Contact forces on a line: energy bounds for AAB, AAAB, AAAAB and AAAAAB with masses 2 : 1

Particles on a continuous line, at zero total momentum, have H = Σpᵢ²/2mᵢ − Σgᵢⱼ δ(xᵢ − xⱼ), with ħ = 1, masses m_A = 2 and m_B = 1, and couplings g_AA = 0 and g_AB = 1. Like particles are bosons. Bound the bottom E of the spectrum of AAB, AAAB, AAAAB and AAAAAB, and test its stability.

Bounds given as decimals are rounded outwards (lower ones down, upper ones up), and decimal values of ε down. Percentages come from the printed numbers.

Pairs. If the kinetic energy is shared out as Σaᵢⱼpᵢⱼ², with pᵢⱼ conjugate to xᵢ − xⱼ, each attractive pair contributes at least −g²/4a. With μ the reduced mass, the naive a = 1/[2μ(N − 1)], for N particles, drops the pairs' overall motion, and Hall and Post's a = (mᵢ + mⱼ)/(2μΣm) does not. Their optimized version also mixes spectators' momenta into each pᵢⱼ (particles are numbered alphabetically). Percentages are gaps to the best upper bound, relative to its size.
For AAB, the attractive pairs AB get a = 3/8 and E ≥ 2 × (−2/3) = −4/3 (85%), or a = 9/20 and E ≥ 2 × (−5/9) = −10/9 (54%). With p₁₃ = (p₁ − p₃)/2 − (2/17)p₂, the shares can be a = 0.65414, rounded down, and E ≥ −0.7644 (5.9%).
For AAAB, the attractive pairs AB get a = 1/4 and E ≥ 3 × (−1) = −3 (165%), or a = 9/28 and E ≥ 3 × (−7/9) = −7/3 (106%). With p₁₄ = (p₁ − p₄)/2 − (23/158)(p₂ + p₃), the shares can be a = 0.5992, rounded down, and E ≥ −1.252 (10%).
For AAAAB, the attractive pairs AB get a = 3/16 and E ≥ 4 × (−4/3) = −16/3 (239%), or a = 1/4 and E ≥ 4 × (−1) = −4 (154%). With p₁₅ = (p₁ − p₅)/2 − (133/800)(p₂ + p₃ + p₄), the shares can be a = 0.5617, rounded down, and E ≥ −1.781 (13%).
For AAAAAB, the attractive pairs AB get a = 3/20 and E ≥ 5 × (−5/3) = −25/3 (310%), or a = 9/44 and E ≥ 5 × (−11/9) = −55/9 (201%). With p₁₆ = (p₁ − p₆)/2 − (11/60)(p₂ + p₃ + p₄ + p₅), the shares can be a = 0.5352, rounded down, and E ≥ −2.336 (15%).

Orderings. Cut space into the orderings of the particles, and split each contact's g into shares y and y′ for the two orderings that meet there. In one ordering, give the particles numbers u that step up by y from left to right. Completing the squares |∂ᵢΨ + 2mᵢuᵢΨ|², with Σmu shifted to 0, absorbs those shares and leaves the energy ε = −2[Σmu² − (Σmu)²/Σm], so E ≥ min ε. One choice is y = g/2. Another is Barta's, 2mᵢuᵢ = −∂ᵢ ln ψ for ψ = exp(−Σκᵢⱼ|xᵢ − xⱼ|) with κ = μg, and then ε is ψ's local energy. Mirror images are counted together.
For AAB, κ = 0 (AA) and 2/3 (AB).
ordering | ε for y = g/2 | 2mu from ψ | its ε
AAB | −2/5 | −2/3, −2/3, 4/3 | −10/9
ABA | −2 | −2/3, 0, 2/3 | −2/9
Halving is limited by ABA, where u = (0, 1/2, 1) and E ≥ −2[9/4 − (5/2)²/5] = −2 (177%). Barta's choice is limited by AAB, and gives E ≥ −10/9 (54%).
For AAAB, κ = 0 (AA) and 2/3 (AB).
ordering | ε for y = g/2 | 2mu from ψ | its ε
AAAB | −3/7 | −2/3, −2/3, −2/3, 2 | −7/3
AABA | −19/7 | −2/3, −2/3, 2/3, 2/3 | −5/9
Halving is limited by AABA, where u = (0, 0, 1/2, 1) and E ≥ −2[9/4 − (5/2)²/7] = −19/7 (139%). Barta's choice is limited by AAAB, and gives E ≥ −7/3 (106%).
For AAAAB, κ = 0 (AA) and 2/3 (AB).
ordering | ε for y = g/2 | 2mu from ψ | its ε
AAAAB | −4/9 | −2/3, −2/3, −2/3, −2/3, 8/3 | −4
AAABA | −28/9 | −2/3, −2/3, −2/3, 4/3, 2/3 | −4/3
AABAA | −4 | −2/3, −2/3, 0, 2/3, 2/3 | −4/9
Halving is limited by AABAA, where u = (0, 0, 1/2, 1, 1) and E ≥ −2[17/4 − (9/2)²/9] = −4 (154%). Barta's choice is limited by AAAAB, and gives E ≥ −4 (154%).
For AAAAAB, κ = 0 (AA) and 2/3 (AB).
ordering | ε for y = g/2 | 2mu from ψ | its ε
AAAAAB | −5/11 | −2/3, −2/3, −2/3, −2/3, −2/3, 10/3 | −55/9
AAAABA | −37/11 | −2/3, −2/3, −2/3, −2/3, 2, 2/3 | −23/9
AAABAA | −53/11 | −2/3, −2/3, −2/3, 2/3, 2/3, 2/3 | −7/9
Halving is limited by AAABAA, where u = (0, 0, 0, 1/2, 1, 1) and E ≥ −2[17/4 − (9/2)²/11] = −53/11 (137%). Barta's choice is limited by AAAAAB, and gives E ≥ −55/9 (201%).

Best shares. Maximizing min ε, with y + y′ ≥ g at each contact, is a convex problem, whose solution is rounded here. The last column compares its multipliers with the orderings' probabilities in the best one-term trial state, each rounded so that they add up to 1. For AAB:
ordering | y | ε | probability
AAB | 0, 0.69 | −0.7618 | 0.691 / 0.592
ABA | 0.31, 0.31 | −0.7688 | 0.309 / 0.408
So E ≥ −0.7688, and with six decimals in y, E ≥ −0.7640 (5.8%, 0.05 s).
For AAAB:
ordering | y | ε | probability
AAAB | 0, 0, 0.85 | −1.239 | 0.516 / 0.370
AABA | 0, 0.5, 0.15 | −1.265 | 0.484 / 0.630
So E ≥ −1.265, and with six decimals in y, E ≥ −1.251 (10%, 0.02 s).
For AAAAB:
ordering | y | ε | probability
AAAAB | 0, 0, 0, 1 | −1.778 | 0.400 / 0.249
AAABA | 0, 0, 0.67, 0 | −1.796 | 0.400 / 0.476
AABAA | 0, 0.33, 0.33, 0 | −1.743 | 0.200 / 0.275
So E ≥ −1.796, and with six decimals in y, E ≥ −1.778 (13%, 0.02 s).
For AAAAAB:
ordering | y | ε | probability
AAAAAB | 0, 0, 0, 0, 1.13 | −2.322 | 0.318 / 0.179
AAAABA | 0, 0, 0, 0.82, −0.13 | −2.370 | 0.338 / 0.359
AAABAA | 0, 0, 0.5, 0.18, 0 | −2.315 | 0.344 / 0.462
So E ≥ −2.370, and with six decimals in y, E ≥ −2.336 (15%, 0.02 s).

Upper bounds. The state exp(−Σ c × gap between neighbours) is continuous if each rate c depends only on the two groups that the gap separates, and an ordering then has weight Π1/c, as does its mirror image.
For AAB, ψ has c = 2/3 (A|AB) and 4/3 (B|AA), and the weighted mean of its ε gives E ≤ −2/3. Rates (0.87, 1.2) give −0.7117, and a sum of six such terms gives −0.7220 (0.2 s).
For AAAB, ψ has c = 2/3 (A|AAB), 2 (B|AAA) and 4/3 (AA|AB), and the weighted mean of its ε gives E ≤ −1. Rates (1, 1.7, 1.6) give −1.119, and a sum of six such terms gives −1.134 (1.3 s).
For AAAAB, ψ has c = 2/3 (A|AAAB), 8/3 (B|AAAA), 4/3 (AA|AAB) and 2 (AB|AAA), and the weighted mean of its ε gives E ≤ −4/3. Rates (1.1, 2.1, 1.9, 2.2) give −1.551, and a sum of six such terms gives −1.575 (1.6 s).
For AAAAAB, ψ has c = 2/3 (A|AAAAB), 10/3 (B|AAAAA), 4/3 (AA|AAAB), 8/3 (AB|AAAA) and 2 (AAA|AAB), and the weighted mean of its ε gives E ≤ −5/3. Rates (1.2, 2.4, 2.1, 2.7, 2.6) give −2.002, and a sum of six such terms gives −2.031 (5.1 s).

Result. The same method bounds the fragments, whose energies are the break-up thresholds. For AAB, −0.7640 ≤ E ≤ −0.7220. The thresholds obey E(AB) ≥ −1/3 and E(AA) ≥ 0, so AAB is stable by at least 0.38. For AAAB, −1.251 ≤ E ≤ −1.134. The thresholds obey E(AAB) ≥ −0.764, E(AB) + E(AA) ≥ −0.334 and E(AAA) ≥ 0, so AAAB is stable by at least 0.37. For AAAAB, −1.778 ≤ E ≤ −1.575. The thresholds obey E(AAAB) ≥ −1.251, E(AAB) + E(AA) ≥ −0.764, E(AAA) + E(AB) ≥ −0.334 and E(AAAA) ≥ 0, so AAAAB is stable by at least 0.32. For AAAAAB, −2.336 ≤ E ≤ −2.031. The thresholds obey E(AAAAB) ≥ −1.778, E(AAAB) + E(AA) ≥ −1.251, E(AAB) + E(AAA) ≥ −0.764 and E(AAAA) + E(AB) ≥ −0.334, and the rest are no lower than the last, so AAAAAB is stable by at least 0.25.